Two-electron density-matrix bounds for cyclopropenone (C₃H₂O), (8e, 7o)

The model geometry is planar C2v, with these bond lengths in Å: C1–O 1.19; C1–C2, C1–C3 1.43; C2–C3 1.35; C2–H1, C3–H2 1.07. Angle: H1–C2–C1 153°. H is the Coulomb Hamiltonian of 8 electrons in the 7 natural orbitals of a ¹A₁ CASSCF/def2-SVP solution, with 10 inner orbitals (6 a₁, 4 b₂) kept full. This finite model is defined by its integrals in double precision, and its lower bounds say nothing about the continuum.

Orbitals (C2v labels; main atomic weights):
1 (a₁): on O; O 2p 48%, O 2s 42%
2 (a₁): σ(C2–C3); C2/C3 2p 83%, C2/C3 2s 15%
3 (b₁): π(C–O, C–C); O 2p 41%, C1 2p 39%
4 (b₁): π(C2–C3); C2/C3 2p 69%, O 2p 30%
5 (a₂): π*(C2–C3); C2/C3 2p 99%
6 (b₁): π*(C1–O); C1 2p 56%, O 2p 26%
7 (b₂): σ*(C2–C3); C2/C3 2p 58%, C2/C3 2s 36%

The determinant Φ with occupations |2222000⟩ lies at −189.3835 hartree. E is H's lowest singlet eigenvalue, in millihartree (mEh) from there, and −E will be called the correlation energy. How closely does each positivity condition bound E, and what does it forbid?

Energy bounds are rounded outwards (lower ones down, upper ones up). The gaps and percentages that follow come from the printed numbers, and are rounded down where marked ≥.

⟨H⟩ is linear in the one- and two-electron density matrices (the moments), so its minimum under conditions that every state obeys is a lower bound, here certified in interval arithmetic. The minimizing moments are called the optimum. With annihilators a, occupations n = a†a and their total N, ⟨B†B⟩ ≥ 0 for any linear combination B of monomials aa (D), a†a† (Q) or a†a (G). For aaa (T1) or a†aa (T2), the three-electron terms cancel in ⟨B†B + BB†⟩ ≥ 0. The moments are spin-invariant, and obey the sum rules ⟨X(N − 8)⟩ = ⟨XS_z⟩ = 0 for X = 1 or a†a. So the 8 electrons form 10 singlet and 18 triplet pairs, and the 6 holes 6 and 9. The 203 distinct moments fill blocks of these sizes.
operators | A₁ | A₂ | B₁ | B₂
D, Q, spin 0 | 11 | 5 | 7 | 5
D, Q, spin 1 | 4 | 5 | 7 | 5
G, spin 0 | 15 | 10 | 14 | 10
G, spin 1 | 15 | 10 | 14 | 10
T1, spin 1/2 | 30 | 26 | 30 | 26
T1, spin 3/2 | 9 | 10 | 6 | 10
T2, spin 1/2 | 92 | 79 | 93 | 79
T2, spin 3/2 | 39 | 36 | 36 | 36

H couples Φ by V = 102 mEh to a function with occupations |2220200⟩ that lies Δ = 805 above it, so those two alone reach about Δ/2 − √(V² + Δ²/4) = −13. Full CI (139 ¹A₁ functions) gives a state Ψ with the leading weights |2222000⟩ 0.938, |2220200⟩ 0.014, |2202020⟩ 0.0091, |2121101⟩ 0.0085, |2211020⟩ 0.0080, |2211200⟩ 0.0069 and occupations 1.998, 1.978, 1.962, 1.935, 0.057, 0.048, 0.022. Ψ proves E ≤ −80.6564 and is numerically exact, so a lower bound's gap to that is its own slack. Among cheaper upper bounds, CISD (29 functions) gives −77.1, CISDT (71 functions) gives −77.6 and CISDTQ (123 functions) gives −80.615.

In the ladder, Pauli caps each spin orbital at one electron. An eigenvalue is the least value of a condition's mean square over B with coefficients of norm 1, and the last column has those below −10⁻⁵ of the next two conditions, at each optimum.
conditions | E ≥ | gap | gap over −E | seconds | eigenvalues
D | −5796 | 5715.3436 | 7086% | 0.04 | Q −3.0, G −12
D+Pauli | −4627 | 4546.3436 | 5637% | 0.05 | Q −1.0, G −6.0
DQ | −202.8 | 122.1436 | 151% | 0.06 | G −0.32, T1 −0.14
DG | −89.13 | 8.4736 | 11% | 0.09 | Q −0.028, T1 −0.025
DQG | −83.97 | 3.3136 | 4.1% | 0.1 | T1 −0.0046, T2 −0.011
DQG+T1 | −81.509 | 0.8526 | 1.1% | 0.2 | T2 −0.0010
DQG+T2 | −80.7739 | 0.1175 | 0.15% | 0.8 | T1 −0.00002
DQG+T1+T2 | −80.7678 | 0.1114 | 0.14% | 0.9 | –

D alone lets orbital 1 [on O] hold 4.00 electrons, and Pauli closes 20% of the D gap.

The D+Pauli optimum violates Q, for example on orbital 2 [σ(C2–C3)]. For B = a†₂↑a†₂↓, B†B = (1−n₂↑)(1−n₂↓) = 1 − n₂↑ − n₂↓ + n₂↑n₂↓ has the mean 0.005 in Ψ, but −1.000 in that optimum. In all, Q closes 97% of the D+Pauli gap. Imposing this inequality alone gives E ≥ −3892, or 17% of the gain from Q.

The DQ optimum violates G, for example on orbitals 1 [on O], 5 [π*(C2–C3)], 6 [π*(C1–O)] and 7 [σ*(C2–C3)]. Take B₁ = a†₁↑a₆↑ and B₂ = a†₅↑a₇↑.
rounded mean of | Ψ | DQ
B₁†B₁ = (1−n₁↑)n₆↑ = n₆↑ − n₁↑n₆↑ | 0.001 | 0.001
B₂†B₂ = (1−n₅↑)n₇↑ = n₇↑ − n₅↑n₇↑ | 0.009 | 0.001
B₁†B₂ = a†₆↑a₁↑a†₅↑a₇↑ = −a†₅↑a†₆↑a₇↑a₁↑ | 0.000 | −0.035
In the last column the cross term's size exceeds the Cauchy–Schwarz limit √(0.001×0.001) = 0.001. For B = B₁ + B₂, ⟨B†B⟩ = 0.001 + 0.001 − 2×0.035 = −0.068, against 0.010 in Ψ. In all, G closes 97% of the DQ gap. Imposing this 2×2 block alone gives E ≥ −202.4, or 0.3% of the gain from G. All of G on these 4 orbitals gives E ≥ −200.0, or 2.4% of that gain.

The DG optimum violates Q, for example on orbitals 1 [on O], 3 [π(C–O, C–C)] and 6 [π*(C1–O)]. Take B₁ = a†₆↑a†₆↓, B₂ = a†₃↑a†₃↓ and B₃ = a†₁↑a†₁↓.
rounded mean of | Ψ | DG
B₁†B₁ = (1−n₆↑)(1−n₆↓) = 1 − n₆↑ − n₆↓ + n₆↑n₆↓ | 0.976 | 0.968
B₂†B₂ = (1−n₃↑)(1−n₃↓) = 1 − n₃↑ − n₃↓ + n₃↑n₃↓ | 0.011 | 0.013
B₃†B₃ = (1−n₁↑)(1−n₁↓) = 1 − n₁↑ − n₁↓ + n₁↑n₁↓ | 0.001 | 0.001
B₁†B₂ = a₆↓a₆↑a†₃↑a†₃↓ = a†₃↑a†₃↓a₆↓a₆↑ | −0.097 | −0.117
B₁†B₃ = a₆↓a₆↑a†₁↑a†₁↓ = a†₁↑a†₁↓a₆↓a₆↑ | −0.028 | −0.051
B₂†B₃ = a₃↓a₃↑a†₁↑a†₁↓ = a†₁↑a†₁↓a₃↓a₃↑ | 0.003 | −0.001
For B = B₁ + 4B₂ + 4B₃, the last column gives ⟨B†B⟩ = 0.968 + 16×0.013 + 16×0.001 − 8×0.117 − 8×0.051 − 32×0.001 = −0.184, against 0.264 in Ψ. In all, Q closes 61% of the DG gap. Imposing this 3×3 block alone gives E ≥ −88.39, or 14% of the gain from Q. All of Q on these 3 orbitals gives E ≥ −87.73, or 27% of that gain.

The DQG optimum violates T1, for example on orbitals 3 [π(C–O, C–C)], 4 [π(C2–C3)], 5 [π*(C2–C3)] and 6 [π*(C1–O)]. Take B₁ = a₆↑a₅↓a₅↑, B₂ = a₆↑a₄↓a₄↑ and B₃ = a₆↑a₃↓a₃↑ (braces are anticommutators).
rounded mean of | Ψ | DQG
{B₁†, B₁} = n₅↑n₅↓n₆↑ + (1−n₅↑)(1−n₅↓)(1−n₆↑) = 1 − n₅↑ − n₅↓ − n₆↑ + n₅↑n₅↓ + n₅↑n₆↑ + n₅↓n₆↑ | 0.9437 | 0.9544
{B₂†, B₂} = n₄↑n₄↓n₆↑ + (1−n₄↑)(1−n₄↓)(1−n₆↑) | 0.0247 | 0.0205
{B₃†, B₃} = n₃↑n₃↓n₆↑ + (1−n₃↑)(1−n₃↓)(1−n₆↑) | 0.0066 | 0.0058
{B₁†, B₂} = [n₆↑ + (1−n₆↑)]a†₅↑a†₅↓a₄↓a₄↑ = a†₅↑a†₅↓a₄↓a₄↑ | −0.1190 | −0.1236
{B₁†, B₃} = [n₆↑ + (1−n₆↑)]a†₅↑a†₅↓a₃↓a₃↑ = a†₅↑a†₅↓a₃↓a₃↑ | −0.0248 | −0.0236
{B₂†, B₃} = [n₆↑ + (1−n₆↑)]a†₄↑a†₄↓a₃↓a₃↑ = a†₄↑a†₄↓a₃↓a₃↑ | 0.0098 | 0.0108
For B = B₁ + 7B₂ − 7B₃, the last column gives ⟨B†B + BB†⟩ = 0.9544 + 49×0.0205 + 49×0.0058 − 14×0.1236 + 14×0.0236 − 98×0.0108 = −0.2153, against 0.1982 in Ψ. In all, T1 closes 74% of the DQG gap. Imposing this 3×3 block alone gives E ≥ −83.89, or 3.3% of the gain from T1. All of T1 on these 4 orbitals gives E ≥ −83.36, or 25% of that gain.

The DQG optimum violates T2, for example on orbitals 3 [π(C–O, C–C)], 4 [π(C2–C3)], 5 [π*(C2–C3)] and 6 [π*(C1–O)]. Take B₁ = a†₆↓a₅↓a₃↑, B₂ = a†₆↓a₅↓a₄↑ and B₃ = a†₆↓a₆↑a₅↓.
rounded mean of | Ψ | DQG
{B₁†, B₁} = n₃↑n₅↓(1−n₆↓) + (1−n₃↑)(1−n₅↓)n₆↓ = n₆↓ + n₃↑n₅↓ − n₃↑n₆↓ − n₅↓n₆↓ | 0.0367 | 0.0295
{B₂†, B₂} = n₄↑n₅↓(1−n₆↓) + (1−n₄↑)(1−n₅↓)n₆↓ | 0.0184 | 0.0151
{B₃†, B₃} = n₅↓n₆↑(1−n₆↓) + (1−n₅↓)(1−n₆↑)n₆↓ | 0.0002 | 0.0000
{B₁†, B₂} = [n₅↓(1−n₆↓) − (1−n₅↓)n₆↓]a†₃↑a₄↑ = (n₅↓ − n₆↓)a†₃↑a₄↑ | 0.0193 | 0.0154
{B₁†, B₃} = −[n₅↓(1−n₆↓) − (1−n₅↓)n₆↓]a†₃↑a₆↑ = −(n₅↓ − n₆↓)a†₃↑a₆↑ | 0.0001 | −0.0035
{B₂†, B₃} = −[n₅↓(1−n₆↓) − (1−n₅↓)n₆↓]a†₄↑a₆↑ = −(n₅↓ − n₆↓)a†₄↑a₆↑ | 0.0004 | 0.0035
For B = B₁ − B₂ + 2B₃, the last column gives ⟨B†B + BB†⟩ = 0.0295 + 0.0151 + 4×0.0000 − 2×0.0154 − 4×0.0035 − 4×0.0035 = −0.0142, against 0.0161 in Ψ. In all, T2 closes 96% of the DQG gap. Imposing this 3×3 block alone gives E ≥ −83.77, or 6.3% of the gain from T2. All of T2 on these 4 orbitals gives E ≥ −83.01, or 30% of that gain.

The DQG+T1 optimum violates T2, for example on orbitals 3 [π(C–O, C–C)] and 4 [π(C2–C3)]. Take B₁ = a†₄↓a₄↑a₃↑ and B₂ = a†₃↓a₄↑a₃↑.
rounded mean of | Ψ | DQG+T1
{B₁†, B₁} = n₃↑n₄↑(1−n₄↓) + (1−n₃↑)(1−n₄↑)n₄↓ = n₄↓ + n₃↑n₄↑ − n₃↑n₄↓ − n₄↑n₄↓ | 0.00438 | 0.00436
{B₂†, B₂} = n₃↑(1−n₃↓)n₄↑ + (1−n₃↑)n₃↓(1−n₄↑) | 0.00109 | 0.00094
{B₁†, B₂} = −[n₃↑n₄↑ − (1−n₃↑)(1−n₄↑)]a†₃↓a₄↓ = (1 − n₃↑ − n₄↑)a†₃↓a₄↓ | −0.00217 | −0.00215
In the last column the cross term's size exceeds the Cauchy–Schwarz limit √(0.00436×0.00094) = 0.00202. For B = B₁ + 2B₂, ⟨B†B + BB†⟩ = 0.00436 + 4×0.00094 − 4×0.00215 = −0.00048, against 0.00006 in Ψ. In all, T2 closes 87% of the DQG+T1 gap. Imposing this 2×2 block alone gives E ≥ −81.506, or 0.4% of the gain from T2. All of T2 on these 2 orbitals gives E ≥ −81.506, or 0.4% of that gain.

The optima's moments, here and above, are uncertified. In this selection, n with no arrow counts both spins, and S is an orbital's spin.
rounded mean of | Ψ | DQG+T1+T2 | DQG+T1 | DQG | DQ
n₁ | 1.998 | 1.998 | 1.998 | 1.998 | 1.997
n₂ | 1.978 | 1.978 | 1.977 | 1.976 | 1.894
n₃ | 1.962 | 1.962 | 1.962 | 1.959 | 1.947
n₄ | 1.935 | 1.935 | 1.934 | 1.929 | 1.892
n₅ | 0.057 | 0.057 | 0.058 | 0.064 | 0.116
n₆ | 0.048 | 0.048 | 0.048 | 0.051 | 0.048
n₇ | 0.022 | 0.022 | 0.023 | 0.023 | 0.106
a†₅↑a†₅↓a₄↓a₄↑ | −0.119 | −0.119 | −0.120 | −0.124 | −0.191
a†₆↑a†₆↓a₃↓a₃↑ | −0.097 | −0.097 | −0.098 | −0.108 | −0.142
a†₇↑a†₇↓a₂↓a₂↑ | −0.071 | −0.072 | −0.073 | −0.076 | −0.228
S₃·S₄ | −0.011 | −0.011 | −0.011 | −0.007 | −0.011
S₂·S₇ | −0.007 | −0.006 | −0.007 | −0.007 | 0.000

So −80.7678 ≤ E ≤ −80.6564. CISD provably holds at least 77.1/83.97 ≥ 91.8% of the correlation energy by DQG, and 77.1/80.7678 ≥ 95.4% by DQG+T1+T2.